Contact forces on a line: energy bounds for AAB, ABB and AABB with masses 2 : 1

Particles on a continuous line, at zero total momentum, have H = Σpᵢ²/2mᵢ − Σgᵢⱼ δ(xᵢ − xⱼ), with ħ = 1, masses m_A = 2 and m_B = 1, and couplings g_AA = 2, g_AB = 2 and g_BB = 3. Like particles are bosons. Bound the bottom E of the spectrum of AAB, ABB and AABB, and test its stability.

Bounds given as decimals are rounded outwards (lower ones down, upper ones up), and decimal values of ε down. Percentages come from the printed numbers.

Pairs. If the kinetic energy is shared out as Σaᵢⱼpᵢⱼ², with pᵢⱼ conjugate to xᵢ − xⱼ, each attractive pair contributes at least −g²/4a. With μ the reduced mass, the naive a = 1/[2μ(N − 1)], for N particles, drops the pairs' overall motion, and Hall and Post's a = (mᵢ + mⱼ)/(2μΣm) does not. Their optimized version also mixes spectators' momenta into each pᵢⱼ (particles are numbered alphabetically). Percentages are gaps to the best upper bound, relative to its size.
For AAB, the attractive pairs AA and AB get a = (1/4, 3/8) and E ≥ −4 + 2 × (−8/3) = −28/3 (51%), or a = (2/5, 9/20) and E ≥ −5/2 + 2 × (−20/9) = −125/18 (12%). With p₁₂ = (p₁ − p₂)/2 and p₁₃ = (p₁ − p₃)/2 + (1/7)p₂, the shares can be a = (0.3818, 0.4631), rounded down, and E ≥ −6.938 (12%).
For ABB, the attractive pairs AB and BB get a = (3/8, 1/2) and E ≥ 2 × (−8/3) − 9/2 = −59/6 (50%), or a = (9/16, 1/2) and E ≥ 2 × (−16/9) − 9/2 = −145/18 (23%). With p₁₂ = (p₁ − p₂)/2 + (1/26)p₃ and p₂₃ = (p₂ − p₃)/2, the shares can be a = (0.46814, 0.72853), rounded down, and E ≥ −7.361 (13%).
For AABB, the attractive pairs AA, AB and BB get a = (1/6, 1/4, 1/3) and E ≥ −6 + 4 × (−4) − 27/4 = −115/4 (80%), or a = (1/3, 3/8, 1/3) and E ≥ −3 + 4 × (−8/3) − 27/4 = −245/12 (28%). With p₁₂ = (p₁ − p₂)/2, p₁₃ = (p₁ − p₃)/2 + (5/42)p₂ + (1/14)p₄ and p₃₄ = (p₃ − p₄)/2, the shares can be a = (0.3016, 0.3416, 0.5537), rounded down, and E ≥ −19.09 (20%).

Orderings. Cut space into the orderings of the particles, and split each contact's g into shares y and y′ for the two orderings that meet there. In one ordering, give the particles numbers u that step up by y from left to right. Completing the squares |∂ᵢΨ + 2mᵢuᵢΨ|², with Σmu shifted to 0, absorbs those shares and leaves the energy ε = −2[Σmu² − (Σmu)²/Σm], so E ≥ min ε. One choice is y = g/2. Another is Barta's, 2mᵢuᵢ = −∂ᵢ ln ψ for ψ = exp(−Σκᵢⱼ|xᵢ − xⱼ|) with κ = μg, and then ε is ψ's local energy. Mirror images are counted together.
For AAB, κ = 2 (AA) and 4/3 (AB).
ordering | ε for y = g/2 | 2mu from ψ | its ε
AAB | −28/5 | −10/3, 2/3, 8/3 | −58/9
ABA | −8 | −10/3, 0, 10/3 | −50/9
Halving is limited by ABA, where u = (0, 1, 2) and E ≥ −2[9 − 5²/5] = −8 (29%). Barta's choice is limited by AAB, and gives E ≥ −58/9 (4.0%).
For ABB, κ = 4/3 (AB) and 3/2 (BB).
ordering | ε for y = g/2 | 2mu from ψ | its ε
ABB | −67/8 | −8/3, −1/6, 17/6 | −209/36
BAB | −4 | −17/6, 0, 17/6 | −289/36
Halving is limited by ABB, where u = (0, 1, 5/2) and E ≥ −2[29/4 − (7/2)²/4] = −67/8 (28%). Barta's choice is limited by BAB, and gives E ≥ −289/36 (23%).
For AABB, κ = 2 (AA), 4/3 (AB) and 3/2 (BB).
ordering | ε for y = g/2 | 2mu from ψ | its ε
AABB | −71/4 | −14/3, −2/3, 7/6, 25/6 | −179/12
ABAB | −44/3 | −14/3, −3/2, 2, 25/6 | −65/4
ABBA | −107/4 | −14/3, −3/2, 3/2, 14/3 | −473/36
BAAB | −11 | −25/6, −2, 2, 25/6 | −697/36
Halving is limited by ABBA, where u = (0, 1, 5/2, 7/2) and E ≥ −2[127/4 − (21/2)²/6] = −107/4 (68%). Barta's choice is limited by BAAB, and gives E ≥ −697/36 (22%).

Best shares. Maximizing min ε, with y + y′ ≥ g at each contact, is a convex problem, whose solution is rounded here. The last column compares its multipliers with the orderings' probabilities in the best one-term trial state, each rounded so that they add up to 1. For AAB:
ordering | y | ε | probability
AAB | 1, 1.12 | −6.200 | 0.731 / 0.723
ABA | 0.88, 0.88 | −6.196 | 0.269 / 0.277
So E ≥ −6.200, and with six decimals in y, E ≥ −6.1981 (0.063%, 0.04 s).
For ABB:
ordering | y | ε | probability
ABB | 0.72, 1.5 | −6.572 | 0.636 / 0.667
BAB | 1.28, 1.28 | −6.554 | 0.364 / 0.333
So E ≥ −6.572, and with six decimals in y, E ≥ −6.566 (0.40%, 0.01 s).
For AABB:
ordering | y | ε | probability
AABB | 1, 0.846, 1.5 | −15.97 | 0.351 / 0.362
ABAB | 0.631, 1.154, 1.441 | −15.97 | 0.318 / 0.316
ABBA | 0.559, 1.5, 0.559 | −15.96 | 0.121 / 0.129
BAAB | 1.369, 1, 1.369 | −15.98 | 0.210 / 0.193
So E ≥ −15.98, and with six decimals in y, E ≥ −15.967 (0.23%, 0.02 s).

Upper bounds. The state exp(−Σ c × gap between neighbours) is continuous if each rate c depends only on the two groups that the gap separates, and an ordering then has weight Π1/c, as does its mirror image.
For AAB, ψ has c = 10/3 (A|AB) and 8/3 (B|AA), and the weighted mean of its ε gives E ≤ −130/21. Rates (3.4, 2.6) give −6.1923, and a sum of six such terms gives −6.1942 (0.2 s).
For ABB, ψ has c = 8/3 (A|BB) and 17/6 (B|AB), and the weighted mean of its ε gives E ≤ −391/60. Rates (2.8, 2.8) give −6.533, and a sum of six such terms gives −6.540 (0.3 s).
For AABB, ψ has c = 14/3 (A|ABB), 25/6 (B|AAB), 16/3 (AA|BB) and 37/6 (AB|AB), and the weighted mean of its ε gives E ≤ −15.87. Rates (4.9, 4, 5.4, 6.2) give −15.909, and a sum of six such terms gives −15.930 (0.8 s).

Result. The same method bounds the fragments, whose energies are the break-up thresholds. For AAB, −6.1981 ≤ E ≤ −6.1942. The thresholds obey E(AA) ≥ −2 and E(AB) ≥ −4/3, so AAB is stable by at least 4.1. For ABB, −6.566 ≤ E ≤ −6.540. The thresholds obey E(BB) ≥ −9/4 and E(AB) ≥ −4/3, so ABB is stable by at least 4.2. For AABB, −15.967 ≤ E ≤ −15.930. The thresholds obey E(ABB) ≥ −6.566, E(AAB) ≥ −6.199, E(BB) + E(AA) ≥ −4.250 and E(AB) + E(AB) ≥ −2.667, so AABB is stable by at least 9.3.